Free energy of the spin-½ XY antiferromagnet on the edge-decorated diamond lattice at T = 4

The infinite edge-decorated diamond lattice has sites A to F in each cell (x,y,z). The bonds are A–B, A–F(0,0,−1), B–C, B–D, B–E(−1,0,0), C–F(0,−1,0), D–F, E–F and their translates, where a bare letter means cell 0. Each site has Pauli matrices X, Y, Z, and H is the sum of XᵢXⱼ + YᵢYⱼ over bonds. Bound f = −T ln tr e^(−H/T) per site.

Bounds are rounded outwards (lower ones down, upper ones up). Gaps and their scale Δ come from the printed numbers, and Δ is rounded up.

Cover the lattice with copies of a tile of N sites. The product of their Gibbs states gives Nf ≤ −T ln tr e^(−H_tile/T) + ⟨cut bonds⟩ (Gibbs–Bogoliubov). For a lower bound, put bonds related by H's symmetries in one class, and divide each coupling in the tile by the share of its class that the tiles keep. H is then the mean of that tiling's symmetric images, and as f is concave in H, Nf is at least the scaled tile's free energy.

The tile 1 = A, 2 = B, 3 = C, 4 = D, 5 = E, 6 = F has the trace e^(1.65) + 2e^(1.54) + e^(1.33) + e^(1.12) + 2e^(1.02) + … ≈ 86.67, and the cut bonds average zero, so f ≤ −2.9747. Scaling 1–2, 2–3, 2–4, 4–6, 5–6 by 8/5 makes the trace e^(2.65) + 2e^(2.47) + e^(2.13) + e^(1.79) + 2e^(1.63) + … ≈ 134.699, so f ≥ −3.2687.

These are the bounds from the most compact tiles found, with times that leave out that search.
N | bonds kept | f ≥ | f ≤ | time
6 | 5 of 8 | −3.2687 | −2.9747 | 0.02 s
12 | 11 of 16 | −3.2259 | −2.9942 | 2 s

Now order the sites by z, then y, then x, then letter. Give each a shield, a few earlier sites, and let h be its bonds to earlier sites. By strong subadditivity, f is at least the mean over sites of ⟨h⟩ − T[S(site and shield) − S(shield)]. Each term alone is at least −T ln λmax(R), where R is e^(−h/T) traced over the site.
A has the earlier neighbour F(0,0,−1), and R = 2.128. Its shield then grows by E(−1,0,0), F(0,−1,0), F(1,−1,0), F(0,1,−1).
B has the earlier neighbours A, E(−1,0,0), and R has eigenvalues 2.000, 2.261 (×2), 2.521. Its shield then grows by F(0,−1,0), F(1,−1,0), F(0,1,−1).
C has the earlier neighbours B, F(0,−1,0), and R has eigenvalues 2.000, 2.261 (×2), 2.521.
D has the earlier neighbour B, and R = 2.128. Its shield then grows by F(1,−1,0), F(0,1,−1), F(1,0,−1), F(−1,0,0).
E has no earlier neighbour, and R = 2.000. Its shield then grows by D, F(1,−1,0), F(1,0,−1), F(0,1,−1), F(1,1,−1).
F has the earlier neighbours E, D, and R has eigenvalues 2.000, 2.261 (×2), 2.521. Its shield then grows by F(0,1,−1), F(−1,0,0), F(1,−1,0).
So −(2/3) ln(2.128 × 2.521 × 2.521 × 2.128 × 2.000 × 2.521) gives f ≥ −3.32. The Markov entropy decomposition instead minimizes that mean over density matrices that agree wherever their images under H's symmetries overlap, with shields grown to k sites. Its gap to the best tiling's f ≤ −2.9942 is given relative to Δ = 0.328, the most that the best lower bound lets f lie below −T ln 2.
k | unknown averages | f ≥ | gap/Δ | time
1 | 6 | −3.1318 | 42% | 0.2 s
2 | 12 | −3.1262 | 40% | 0.3 s
3 | 62 | −3.1000 | 32% | 0.5 s
4 | 262 | −3.0999 | 32% | 2 s
5 | 1141 | −3.0999 | 32% | 16 s

These are some uncertified averages in the density matrices that attain those bounds, with a dash where none of them holds the sites.
average | k = 1 | k = 2 | k = 5
⟨XX⟩ on A, B | −0.267 | −0.259 | −0.241
⟨XX⟩ on A, E(−1,0,0) | 0.123 | 0.067 | 0.057
⟨XX⟩ on F(0,0,−1), E(−1,0,0) | – | −0.018 | −0.013
⟨XX⟩ on B, F(0,−1,0) | 0.574 | 0.573 | 0.055
⟨XX⟩ on D, F(1,−1,0) | – | −0.004 | −0.001
⟨XX⟩ on B, F(1,−1,0) | – | 0.013 | 0.001

For comparison, the high-temperature series −T ln 2 − (4/3)T⁻¹ + (10/9)T⁻³ is no bound. It is set beside the bounds on f here.
T | k = 3 ≥ | tiles ≤ | series
16 | −11.174 | −11.147 | −11.173
8 | −5.712 | −5.658 | −5.710
4 | −3.100 | −2.994 | −3.089
2 | −2.008 | −1.793 | −1.914
1 | −1.737 | −1.343 | −0.915